Proving the ground-state spin of a seven-site cluster with 17 bonds as a hopping varies

The seven sites have one orbital each, and the 17 bonds are 1–2–…–7, 1–3, 1–4, 1–6, 1–7, 2–4, 2–6, 2–7, 3–6, 3–7, 4–7 and 5–7. The Hamiltonian is H = −t Σ hᵢⱼ + U Σ nᵢ↑nᵢ↓, where hᵢⱼ = Σσ (c†ᵢσ cⱼσ + h.c.) hops along a bond. Here t = 1 and U = 8, so energies are in units of t.

Let H(λ) be this Hamiltonian with the hopping on 1–4, 1–6, 2–4, 2–6, 3–4 and 3–6 multiplied by λ. E(S) is the finite model's lowest energy with six electrons and total spin S. Which spin is lowest at each point of 0.2 ≤ λ ≤ 0.8?

Lower bounds are rounded down, intervals where the spin is proved are rounded inwards, and those that contain a crossing outwards. Percentages come from the printed intervals.

Values on a grid prove nothing in between, but each E is a minimum of functions linear in λ, and so is concave. It therefore lies above the chord through any two lower bounds, between their points, and below the straight line ⟨H(λ)⟩ of any one trial state, whose slope is that state's hopping energy on the scaled bonds per unit λ. The lower bounds below come from verified Cholesky factorizations (the numbers of multiplets are 490 for S = 0 and 588 for S = 1; 1.6 s in all), and the lines from the lowest state at each point, rounded upwards.

λ | E(0) ≥ | line above E(0) | E(1) ≥ | line above E(1) | other spins ≥
0.2 | −4.9042 | −4.9353 + 0.1561λ | −4.9179 | −4.9661 + 0.2414λ | −3.9545
0.3 | −4.8995 | −4.8808 − 0.062λ | −4.9027 | −4.9212 + 0.062λ | −4.0029
0.325 | −4.9017 | −4.8635 − 0.1173λ | −4.9017 | −4.9067 + 0.0156λ | −4.0186
0.35 | −4.9053 | −4.8447 − 0.173λ | −4.9019 | −4.8907 − 0.0316λ | −4.0358
0.5 | −4.9571 | −4.6961 − 0.5217λ | −4.9293 | −4.7576 − 0.3431λ | −4.1710
0.65 | −5.0641 | −4.4694 − 0.9147λ | −5.0091 | −4.5278 − 0.7402λ | −4.3629
0.8 | −5.2357 | −4.1228 − 1.391λ | −5.1586 | −4.1354 − 1.2788λ | −4.6096

The lines above E(0) from λ = 0.65 and 0.8 meet at λ ≈ 0.7277, at a height of −5.1350. The nearest rival chord, under E(1), is at −5.0865 there and clears both ends too, so S = 0 on that whole interval. The points were chosen one at a time, each near the middle of a long stretch that was still open. Using every interval's chords and the lines from its two ends, they decide this much:

point added | proved | share of the range left open
0.2 and 0.8 | S = 1 on (0.2, 0.217); S = 0 on (0.723, 0.8) | 84%
0.5 | S = 1 on (0.2, 0.232); S = 0 on (0.443, 0.613) and (0.678, 0.8) | 46%
0.3 | S = 1 on (0.2, 0.308); S = 0 on (0.429, 0.613) and (0.678, 0.8) | 31%
0.35 | S = 1 on (0.2, 0.317); S = 0 on (0.333, 0.613) and (0.678, 0.8) | 14%
0.65 | S = 1 on (0.2, 0.317); S = 0 on (0.333, 0.8) | 2.7%
0.325 | S = 1 on (0.2, 0.3243); S = 0 on (0.3258, 0.8) | 0.25%

The triplet and the singlet cross somewhere in 0.3243 ≤ λ ≤ 0.3258. At λ = 0.325 their lines' slopes are 0.0156 and −0.1173, so raising λ favours the singlet.